Relaxation rate of a birth–death process with division

A count n = 0, 1, 2, … rises by one at rate b(n) = 12 + 4n (inflow + division) and falls by one at rate d(n) = 0.5n(n + 1) (recombination with an excess partner). Bound the generator's gap Δ, with no cut-off on n.

Bounds are rounded outwards (lower ones down, upper ones up), and the constant B in Hardy's inequality is rounded up. Percentages come from the printed bounds.

For any observable f, the differences f(n+1) − f(n) decay under a tridiagonal matrix whose row n is −d(n), a(n) = b(n) + d(n+1), −b(n+1). Constants drop out, so its lowest level is Δ. A positive trial vector with successive ratios v(n) gives Chen's Barta-type bound Δ ≥ inf κ(n), κ = a(n) − d(n)/v(n−1) − b(n+1)v(n).
With v = 1, κ = n − 3, and runs −3, −2, −1, 0, 1, 2, …. Its least value is at n = 0, and gives no bound.

From π(n+1)/π(n) = b(n)/d(n+1), the equilibrium π runs 0.000067, 0.00081, 0.0043, 0.0143, 0.0344, 0.0641, 0.0977, 0.1256, 0.1396, 0.1365, 0.1191, 0.0938, 0.0674, 0.0444, 0.0271, 0.0153, 0.0081, 0.0040, …, with median 9. Hardy's inequality gives Δ ≥ 1/(4B), where B is the largest product of a tail's probability and the resistance Σ1/(πb) between it and the median. From the unrounded π, the largest on each side are 0.216 × 0.646 for n ≤ 6 and 0.170 × 0.504 for n ≥ 12. So Δ ≥ 1/(4 × 0.14) ≥ 1.78.

To force κ ≥ x, take p(n) = b(n+1)v(n) from the pivots p(n) = a(n) − x − b(n)d(n)/p(n−1):
n | b | d | a | p at x = 4.9, rounded down | at 5.1, up
0 | 12 | 0 | 13 | 8.1 | 7.9
1 | 16 | 1 | 19 | 12.1 | 11.9
2 | 20 | 3 | 26 | 16.1 | 15.9
3 | 24 | 6 | 34 | 20.1 | 19.9
4 | 28 | 10 | 43 | 24.1 | 23.9
5 | 32 | 15 | 53 | 28.1 | 27.9
6 | 36 | 21 | 64 | 32.1 | 31.9
7 | 40 | 28 | 76 | 36.2 | 35.8
8 | 44 | 36 | 89 | 40.3 | 39.7
9 | 48 | 45 | 103 | 44.5 | 43.5
10 | 52 | 55 | 118 | 48.8 | 47.2
11 | 56 | 66 | 134 | 53.3 | 50.6
12 | 60 | 78 | 151 | 58.2 | 53.5
13 | 64 | 91 | 169 | 64 | 55.1
14 | 68 | 105 | 188 | 71.5 | 53.4
15 | 72 | 120 | 208 | 82.2 | 41.2
16 | 76 | 136 | 229 | – | −26.9
As p(15) ≥ b(16), continue with v = 1. Then κ(16 + j) − 4.9 ≥ j + 8.1 ≥ 0, so Δ ≥ 4.9. The pivot −26.9 shows that a finite block has a level at or below 5.1, so Δ ≤ 5.1.

The same two tests, with x optimized:
pivots kept | tail v | Δ ≥ | Δ ≤ | width over the best upper bound | seconds
4 | 1 | none | 9.25 | – | 0.02
7 | 1 | 2.14 | 7.59 | 109% | 0.02
11 | 1 | 4.34 | 5.90 | 31% | 0.02
14 | 1 | 4.89 | 5.26 | 7.4% | 0.03
18 | 1 | 4.9957 | 5.020 | 0.49% | 0.03
21 | 1 | 4.99977 | 5.0015 | 0.035% | 0.03
25 | 1 | 4.99999 | 5.00003 | <0.001% | 0.03

So 4.99999 ≤ Δ ≤ 5.00003, a width of under 0.001% of the upper bound. Hardy reaches 36% of that bound. The test function n has ⟨b⟩/Var n ≈ 47.2/8.16, about 1.16 times that bound (uncertified).